He⁺ in a spherical cavity: local-energy bounds

In atomic units, H = −½∇² − 2/r acts in the 3D continuum region r < 3, with ψ = 0 at r = 3. Bound E, the lowest level with ℓ = 0, from both sides. Levels are counted within that sector.

Bounds, including intermediate ones, are rounded outwards (lower ones down, upper ones up). Gaps and shortfalls come from the printed numbers.

Removing the wall at r = 3 lowers every level, to the Coulomb level n = 1, so E ≥ −2²/(2·1²) = −2.000. The tangent 2/r ≤ (1/8)/r² + 8 turns the empty cavity's Bessel order 1/2 into 0. That function's first positive zero exceeds 2.404, so E ≥ 2.404²/18 − 8 ≥ −7.679.

Put r = 3x and write the radial function as f(x). On 0 < x < 1,
  Hf = [−x f″ − 2f′ − 12f]/(18x).
The boundary condition is f(1) = 0. If f > 0 inside, E lies between the extremes of the local energy e = Hf/f (Barta). For e to stay finite, f needs f′(0) = −6f(0) (the cusp) and f″(1) = −2f′(1).

For f = a₀ + a₁x + a₂x² + a₃x³ that means 6a₀ + a₁ = 0, a₀ + a₁ + a₂ + a₃ = 0 and a₁ + 3a₂ + 6a₃ = 0, so f = 1 − 6x + 8x² − 3x³ = (1 − x)(1 − 5x + 3x²). It has a zero between 0 and 1/2, since f(1/2) = −3/8, and gives no bound.

Degree 8 allows:
  f = (1 − x)(41 − 205x + 512x² − 795x³ + 804x⁴ − 516x⁵ + 191x⁶ − 31x⁷) = 41 − 246x + 717x² − 1307x³ + 1599x⁴ − 1320x⁵ + 707x⁶ − 222x⁷ + 31x⁸,
  f′ = −246 + 1434x − 3921x² + 6396x³ − 6600x⁴ + 4242x⁵ − 1554x⁶ + 248x⁷,
  f″ = 1434 − 7842x + 19188x² − 26400x³ + 21210x⁴ − 9324x⁵ + 1736x⁶,
  18x·Hf = −1350x + 7080x² − 16296x³ + 20412x⁴ − 13854x⁵ + 3948x⁶ + 432x⁷ − 372x⁸,
  e = (−225 + 955x − 1761x² + 1641x³ − 668x⁴ − 10x⁵ + 62x⁶)/(123 − 615x + 1536x² − 2385x³ + 2412x⁴ − 1548x⁵ + 573x⁶ − 93x⁷).
Expand both polynomials in x^j(1 − x)^(7 − j):
j | numerator | denominator | ratio
0 | −225 | 123 | −1.829
1 | −620 | 246 | −2.520
2 | −756 | 429 | −1.762
3 | −714 | 375 | −1.904
4 | −489 | 237 | −2.063
5 | −178 | 96 | −1.854
6 | −48 | 24 | −2.000
7 | −6 | 3 | −2.000
The denominators are positive, so f has no other zero and e is a weighted mean of the ratios. Rows 1 and 2, rounded outwards, prove −2.521 ≤ E ≤ −1.762. Subdivision sharpens that to −2.037 ≤ E ≤ −1.829, with e least near x = 0.29.

The next level in the sector is Δ ≈ 2.05 higher. Polynomials fitted to flatten e about a numerical solution's energy, checked exactly, give:
degree | lower | upper | gap/Δ | seconds
5 | −3.1 | 0.1 | 1.6 | 0.007
7 | −2.08 | −1.85 | 0.11 | 0.01
9 | −2.0013 | −1.9926 | 0.0042 | 0.01
11 | −1.99722 | −1.99700 | 1.1e-4 | 0.02
14 | −1.99710936 | −1.99710893 | 2.1e-7 | 0.02

At E ≈ −1.997 the eigenfunction's series begins 1 − 6x + 18.0x² − 36.0x³ + 53.9x⁴ − 64.7x⁵, and f/41 begins 1 − 6x + 17.5x² − 31.9x³ + 39x⁴ − 32.2x⁵. The printed f of degree 8 has ⟨r⟩ ≈ 0.7384, against 0.7405 for the eigenfunction (both uncertified). Its bounds are 0.10 Δ apart, while its mean energy is only 9.2e-5 Δ above E (from unrounded values). The comparison bounds fall short of the best upper bound by 0.0014 Δ (free atom) and 2.8 Δ (inverse-square tangent).

The sector's lowest level of H + gr² is concave in g, with slope ⟨r²⟩. Local-energy bounds put it above −1.989924 at g = 0.01, above −2.004362 at g = −0.01 and below −1.997109 at g = 0. The two chords give 0.7185 ≤ ⟨r²⟩ ≤ 0.7253.